Is HCS⁺ linear or bent?

Let ρ be the departure of the H–C–S angle of HCS⁺ from 180°, in radians, and model the bend as motion in a whole plane with radius ρ. In cm⁻¹,

H = −18.1∇² + V, V = 8655ρ² − 685ρ⁴ + 367ρ⁶.

V was fitted to CCSD(T)/def2-TZVPP energies along a relaxed scan to ρ = 0.8 (rms error 1 cm⁻¹), and K = 18.1 comes from the mass-weighted length of that path's inner part; the rounded numbers define H. Its levels E(n, ℓ) have n radial nodes and angular momentum ℓ. Bound γ = 1 − 4[E(0,1) − E(0,0)]/[E(1,0) − E(0,0)], which is −1 for a harmonic linear molecule and +1 for a rigidly bent one. All claims are about this model, not about experiment.

Bounds, including derived ones, are rounded outwards (lower ones down, upper ones up). Slacks come from the printed numbers.

V is lowest at 180°, with harmonic quantum 2√(18.1·8655) = 791.6. Put t = ρ². The uncertainty relation in sector ℓ is ⟨−∇²⟩⟨t⟩ ≥ (ℓ + 1)², so a line under V(t) gives a bound. V exceeds its tangent at t = b by (−685 + 734b + 367t)(t − b)², which is nonnegative only for b ≥ 0.933. For ℓ = 0, b = 0.934 gives −0.49 + 2√(18.1·8335.884), so E(0,0) ≥ 776. For ℓ = 1, b = 0.934 gives −0.49 + 4√(18.1·8335.884), so E(0,1) ≥ 1553. For ℓ = 2, b = 0.94 gives −4.38 + 6√(18.1·8340.0436), so E(0,2) ≥ 2326.

From above, the radial function ρ^p exp(−kt) has ⟨tʲ⟩ = (p + 1)…(p + j)/(2k)ʲ and kinetic energy 2Kk(1 + ℓ²/p), or 2Kk at ℓ = 0. For ℓ = 0, p = 0 and k = 10.9 give kinetic energy 394.58000 and ⟨V⟩ = 397.01835 − 2.88275 + 0.21254, so E(0,0) ≤ 788.9282. For ℓ = 1, p = 1 and k = 10.8 give kinetic energy 781.9200 and ⟨V⟩ = 801.3889 − 8.8092 + 0.8740, so E(0,1) ≤ 1575.374. For ℓ = 2, p = 2 and k = 10.8 give kinetic energy 1172.88000 and ⟨V⟩ = 1202.08333 − 17.61831 + 2.18502, so E(0,2) ≤ 2359.5301.

Barta's bound, the least local energy Hψ/ψ of a nodeless radial function, can follow the shape of V. The function exp(−9.88228t)(1 + 0.39t)^(−2.6) has local energy

(788.891 + 617.098t + 93.814t² + 73.6956t³ + 182.071t⁴ + 55.8207t⁵)/(1 + 0.39t)²,

which dips to 788.8907 at t = 0 and 788.8918 at t = 0.12. The table gives its minimum, checked by Sturm's theorem, and each bound's slack, which is its distance to the opposite bound in the last row of the final table, relative to the zero-point energy 788.9.

ℓ | Barta's function | bound | slack | slack of the tangent | slack from above
0 | exp(−9.88228t)(1 + 0.39t)^(−2.6) | 788.890 | 0.0040% | 1.6% | 0.00080%
1 | ρ exp(−10.1186t)(1 + 0.507t)^(−1.5) | 1575.292 | 0.0090% | 2.8% | 0.0014%
2 | ρ² exp(−10.074t)(1 + 0.493t)^(−1.6) | 2359.30 | 0.028% | 4.2% | 0.00087%

E(1,0) has a node, so Barta's bound does not reach it. Write V = −281.952 + 8596.44ρ² + (195.8 + 367ρ²)(ρ² − 1.2)², and replace the square of R = ρ² − 1.2 by RPR ≤ R², where P projects on N states of the oscillator in front (and likewise for ρR, with ρ times those states), as Bazley and Fox do. That lowers every level and leaves a finite matrix. With Ritz values from above, in N + 2 states:

N | E(0,0) | E(0,1) | E(0,2) | E(1,0) | γ | time
1 | [788.38, 788.93] | [1574.2, 1575.4] | [2357.8, 2359.6] | [2102, 2358] | [−1.40, −1.00] | 10 ms
2 | [788.92178, 788.92188] | [1575.3631, 1575.3633] | [2359.5232, 2359.5234] | [2355.2, 2357.3] | [−1.0085, −1.0057] | 10 ms
3 | [788.92186, 788.92188] | [1575.3632, 1575.3633] | [2359.5232, 2359.5234] | [2357.2518, 2357.2520] | [−1.00581, −1.00580] | 10 ms

So in this model HCS⁺ is close to the linear limit. E(1,0) − E(0,2), which is zero for an oscillator, lies in [−2.2716, −2.2712].

Gaps and ratios use the printed bounds unless stated. Intermediate decimals and uncertified values are each rounded from full precision. The verdict uses the row N = 3.